Nucleation of superconductivity at a surface in a reversing magnetic field

The linearized Ginzburg–Landau operator H = −∂²/∂x² + (−i∂/∂y − A(x))² + V(x) acts in the continuum half-plane, with ∂ψ/∂x = 0 at x = 0. The field B = A′ is 2 for 0 < x < 1, −1 for 1 < x < 2 and 1 for x > 2, and A(0) = 0. V is −0.5 for 1 < x < 2, and otherwise 0. Enclose E, the bottom of the spectrum.

Bounds are rounded outwards (lower ones down, upper ones up), and the least values of G and the parabolas' minima are rounded down. Gaps come from the printed numbers.

Here A = 2x, −x + 3 and x − 1 in turn. For ψ = e^(iky)f(x), the potential for f is (A − k)² + V, with lowest level E(k).

From above, take f = 8 + 2x − x² on 0 < x < 4, and 0 elsewhere.
x | ∫f² | ∫f′² | ∫Af² | ∫A²f²
0 to 1 | 376/5 | 4/3 | 1171/15 | 11092/105
1 to 2 | 376/5 | 4/3 | 3427/30 | 18866/105
2 to 4 | 272/5 | 104/3 | 256/3 | 5008/35
The best k is ⟨A⟩ ≈ 1.3556, with energy 0.1823 + 2.0918 − 1.8377 − 0.1836 (the last from V), so E ≤ 0.253.

At k = 1.4, for any continuous F, expanding ∫(f′ + Ff)² ≥ 0 bounds E(k) by the least of G = F′ − F² + (A − 1.4)² + V.
x | F | G | least
0 to 0.25 | −0.68x | 1.28 − 5.6x + 3.5376x² | 0.101
0.25 to 0.5 | −0.16 − 0.04x | 1.8944 − 5.6128x + 3.9984x² | 0.087
0.5 to 0.75 | −0.24 + 0.12x | 2.0224 − 5.5424x + 3.9856x² | 0.095
0.75 to 1 | −0.21 + 0.08x | 1.9959 − 5.5664x + 3.9936x² | 0.067
1 to 1.25 | −0.57 + 0.44x | 2.1751 − 2.6984x + 0.8064x² | 0.062
1.25 to 1.5 | −0.77 + 0.6x | 2.0671 − 2.276x + 0.64x² | 0.093
1.5 to 1.75 | −0.83 + 0.64x | 2.0111 − 2.1376x + 0.5904x² | 0.078
1.75 to 2 | −0.83 + 0.64x | 2.0111 − 2.1376x + 0.5904x² | 0.076
2 to 2.25 | −0.19 + 0.32x | 6.0439 − 4.6784x + 0.8976x² | 0.061
2.25 to 2.5 | −0.55 + 0.48x | 5.9375 − 4.272x + 0.7696x² | 0.067
2.5 to 2.75 | −0.85 + 0.6x | 5.6375 − 3.78x + 0.64x² | 0.082
2.75 to 3 | −0.96 + 0.64x | 5.4784 − 3.5712x + 0.5904x² | 0.078
above 3 | −1.44 + 0.8x | 4.4864 − 2.496x + 0.36x² | 0.160
The boundary term has the right sign, as F(0) = 0 ≥ 0, so E(1.4) ≥ 0.061, against an uncertified estimate of 0.197.

Outside −2.5 ≤ k ≤ 4.5, |A − k| ≥ 2.5 for 0 ≤ x ≤ 2. Any zero of A − k then has 2.5 magnetic lengths of uniform field on each side. Cut out with Neumann ends, that oscillator starts above 0.98|B|, and the potential is higher everywhere else, so E(k) ≥ 0.98. In between, E(k) − k² is a minimum of functions linear in k, so it's concave and lies above its chords. Fine step potentials bound E(k) at each node:
k | E(k) ≥ | parabola below E back to the last node (rounded) | its minimum
−2.5 | 11.499 | – | –
1 | 0.309 | k² − 1.6971k + 1.0061 | 0.286 at 0.85
1.4 | 0.197 | k² − 2.6800k + 1.9890 | 0.193 at 1.34
1.5 | 0.207 | k² − 2.8000k + 2.1570 | 0.197 at 1.4
2 | 0.474 | k² − 2.9660k + 2.4060 | 0.207 at 1.5
3.1 | 0.993 | k² − 4.6282k + 5.7304 | 0.375 at 2.31
4.5 | 0.999 | k² − 7.595714k + 14.929714 | 0.505 at 3.80
The weakest stretch, 1 to 1.4, gives E ≥ 0.193.

Finite elements at k = 1.383 give E ≤ 0.19685. Adding nodes where the bound is weakest, with each E(k) bounded to five places:
nodes | weakest k | lower | gap/max abs(B) | seconds
2 | 1.75 | −6.6 | 3.4 | 0.4
4 | 0.98 | −0.58 | 0.39 | 0.6
7 | 1.34 | 0.1935 | 0.0017 | 1
9 | 1.37 | 0.19673 | 6.0e-5 | 1
With 9 nodes, the parabolas stay above the unrounded upper bound outside [1.3, 1.4], so any minimizing k lies there.

At k = 1.383, ⟨x⟩ ≈ 1.45, ⟨(A − k)²⟩ ≈ 0.228 and E″ ≈ 1.5, and the regions hold 0.32054, 0.42494 and 0.25452 of the state (uncertified). The band dips at least 0.803 below the bulk Landau level 1.